Conserved strings in an Ising model with transverse fields on some sites on an open chain of five sites

Each site has a spin ½ with Pauli matrices X, Y, Z, and a string is a product of these. Find the lowest eigenvalue E₀, and the next, of
  (a) H = Z₁Z₂ + Z₂Z₃ + Z₃Z₄ + Z₄Z₅ − 3X₁ − 3X₅
  (b) H = −3Z₁Z₂ − Z₂Z₃ − 3Z₃Z₄ − 2Z₄Z₅ − 2X₄
  (c) H = −3Z₁Z₂ − 3Z₂Z₃ − 3Z₃Z₄ − 3Z₄Z₅ − X₅
  (d) H = −2Z₁Z₂ − Z₂Z₃ − Z₃Z₄ − 2Z₄Z₅ − 2X₁ − 4X₄

Lower bounds are rounded down. Percentages come from the rounded numbers as printed.

(a) A sum Σ aP of mutually anticommuting strings squares to Σ a², so it is at least −√(Σ a²). Splitting the terms into such groups,
  −3X₁ + Z₁Z₂ ≥ −√(9 + 1) = −√10
  −3X₅ + Z₄Z₅ ≥ −√(9 + 1) = −√10
  Z₂Z₃ + Z₃Z₄ ≥ −2 (term by term)
and E₀ ≥ −2 − 2√10 ≥ −8.3246.

The independent strings q₁ = Z₂Z₃ and q₂ = Z₃Z₄ commute with each other and with every term, so each can be set to ±1. Since Z₂Z₃ = q₁, Z₃Z₄ = q₂,
  H = q₁ + q₂ + Z₁Z₂ − 3X₁ + Z₄Z₅ − 3X₅.
Here Z₁Z₂ and X₁ anticommute, and Z₄Z₅ and X₅ anticommute, while the two groups commute. In a sector both groups and their product are traceless, so each gives a square root with either sign.

Each row is a sector. Its lowest level is the constant, if any, minus the length of each vector of coefficients.
q₁ q₂ | constant | coefficients of Z₁Z₂, X₁ | coefficients of Z₄Z₅, X₅ | lowest level
+ + | 2 | (1, −3) | (1, −3) | 2 − 2√10 ≈ −4.325
+ − | 0 | (1, −3) | (1, −3) | −2√10 ≈ −6.325
− + | 0 | (1, −3) | (1, −3) | −2√10 ≈ −6.325
− − | −2 | (1, −3) | (1, −3) | −2 − 2√10 ≈ −8.325

Each choice of the q's and of the roots' signs holds two states. So E₀ = −2 − 2√10 ≈ −8.3246, with two states. The next level is −2√10, and the gap is 2. The first bound was already exact.

(b) Grouping the terms,
  −2X₄ − 3Z₃Z₄ ≥ −√(4 + 9) = −√13
  −3Z₁Z₂ − Z₂Z₃ − 2Z₄Z₅ ≥ −6 (term by term)
and E₀ ≥ −6 − √13 ≥ −9.6056.

The independent strings q₁ = Z₁Z₂, q₂ = Z₂Z₃ and q₃ = Z₃Z₅ commute with each other and with every term, so each can be set to ±1. Since Z₄Z₅ = q₃·Z₃Z₄, Z₁Z₂ = q₁, Z₂Z₃ = q₂,
  H = −3q₁ − q₂ + (−3 − 2q₃)Z₃Z₄ − 2X₄.
Here Z₃Z₄ and X₄ anticommute. In a sector their sum is traceless, and gives a square root with either sign.

q₁ q₂ q₃ | constant | coefficients of Z₃Z₄, X₄ | lowest level
+ + + | −4 | (−5, −2) | −4 − √29 ≈ −9.385
+ + − | −4 | (−1, −2) | −4 − √5 ≈ −6.236
+ − + | −2 | (−5, −2) | −2 − √29 ≈ −7.385
+ − − | −2 | (−1, −2) | −2 − √5 ≈ −4.236
− + + | 2 | (−5, −2) | 2 − √29 ≈ −3.385
− + − | 2 | (−1, −2) | 2 − √5 ≈ −0.236
− − + | 4 | (−5, −2) | 4 − √29 ≈ −1.385
− − − | 4 | (−1, −2) | 4 − √5 ≈ 1.764

Each choice of the q's and of the roots' signs holds two states. So E₀ = −4 − √29 ≈ −9.3852, with two states. The next level is −2 − √29, and the gap is 2. The first bound was 2.3% too low.

(c) Grouping the terms,
  −X₅ − 3Z₄Z₅ ≥ −√(1 + 9) = −√10
  −3Z₁Z₂ − 3Z₂Z₃ − 3Z₃Z₄ ≥ −9 (term by term)
and E₀ ≥ −9 − √10 ≥ −12.1623.

The independent strings q₁ = Z₁Z₂, q₂ = Z₂Z₃ and q₃ = Z₃Z₄ commute with each other and with every term, so each can be set to ±1. Since Z₁Z₂ = q₁, Z₂Z₃ = q₂, Z₃Z₄ = q₃,
  H = −3q₁ − 3q₂ − 3q₃ − 3Z₄Z₅ − X₅.
Here Z₄Z₅ and X₅ anticommute. In a sector their sum is traceless, and gives a square root with either sign.

q₁ q₂ q₃ | constant | coefficients of Z₄Z₅, X₅ | lowest level
+ + + | −9 | (−3, −1) | −9 − √10 ≈ −12.162
+ + − | −3 | (−3, −1) | −3 − √10 ≈ −6.162
+ − + | −3 | (−3, −1) | −3 − √10 ≈ −6.162
+ − − | 3 | (−3, −1) | 3 − √10 ≈ −0.162
− + + | −3 | (−3, −1) | −3 − √10 ≈ −6.162
− + − | 3 | (−3, −1) | 3 − √10 ≈ −0.162
− − + | 3 | (−3, −1) | 3 − √10 ≈ −0.162
− − − | 9 | (−3, −1) | 9 − √10 ≈ 5.838

Each choice of the q's and of the roots' signs holds two states. So E₀ = −9 − √10 ≈ −12.1623, with two states. The next level is −3 − √10, and the gap is 6. The first bound was already exact.

(d) Grouping the terms,
  −2X₁ − 2Z₁Z₂ ≥ −√(4 + 4) = −2√2
  −4X₄ − 2Z₄Z₅ ≥ −√(16 + 4) = −2√5
  −Z₂Z₃ − Z₃Z₄ ≥ −2 (term by term)
and E₀ ≥ −2 − 2√2 − 2√5 ≥ −9.3006.

The independent strings q₁ = Z₂Z₃ and q₂ = Z₃Z₅ commute with each other and with every term, so each can be set to ±1. Since Z₄Z₅ = q₂·Z₃Z₄, Z₂Z₃ = q₁,
  H = −q₁ − 2Z₁Z₂ − 2X₁ + (−1 − 2q₂)Z₃Z₄ − 4X₄.
Here Z₁Z₂ and X₁ anticommute, and Z₃Z₄ and X₄ anticommute, while the two groups commute. In a sector both groups and their product are traceless, so each gives a square root with either sign.

q₁ q₂ | constant | coefficients of Z₁Z₂, X₁ | coefficients of Z₃Z₄, X₄ | lowest level
+ + | −1 | (−2, −2) | (−3, −4) | −6 − 2√2 ≈ −8.828
+ − | −1 | (−2, −2) | (1, −4) | −1 − 2√2 − √17 ≈ −7.952
− + | 1 | (−2, −2) | (−3, −4) | −4 − 2√2 ≈ −6.828
− − | 1 | (−2, −2) | (1, −4) | 1 − 2√2 − √17 ≈ −5.952

Each choice of the q's and of the roots' signs holds two states. So E₀ = −6 − 2√2 ≈ −8.8284, with two states. The next level is −1 − 2√2 − √17, and the gap is 5 − √17 ≈ 0.8769. The first bound was 5.3% too low.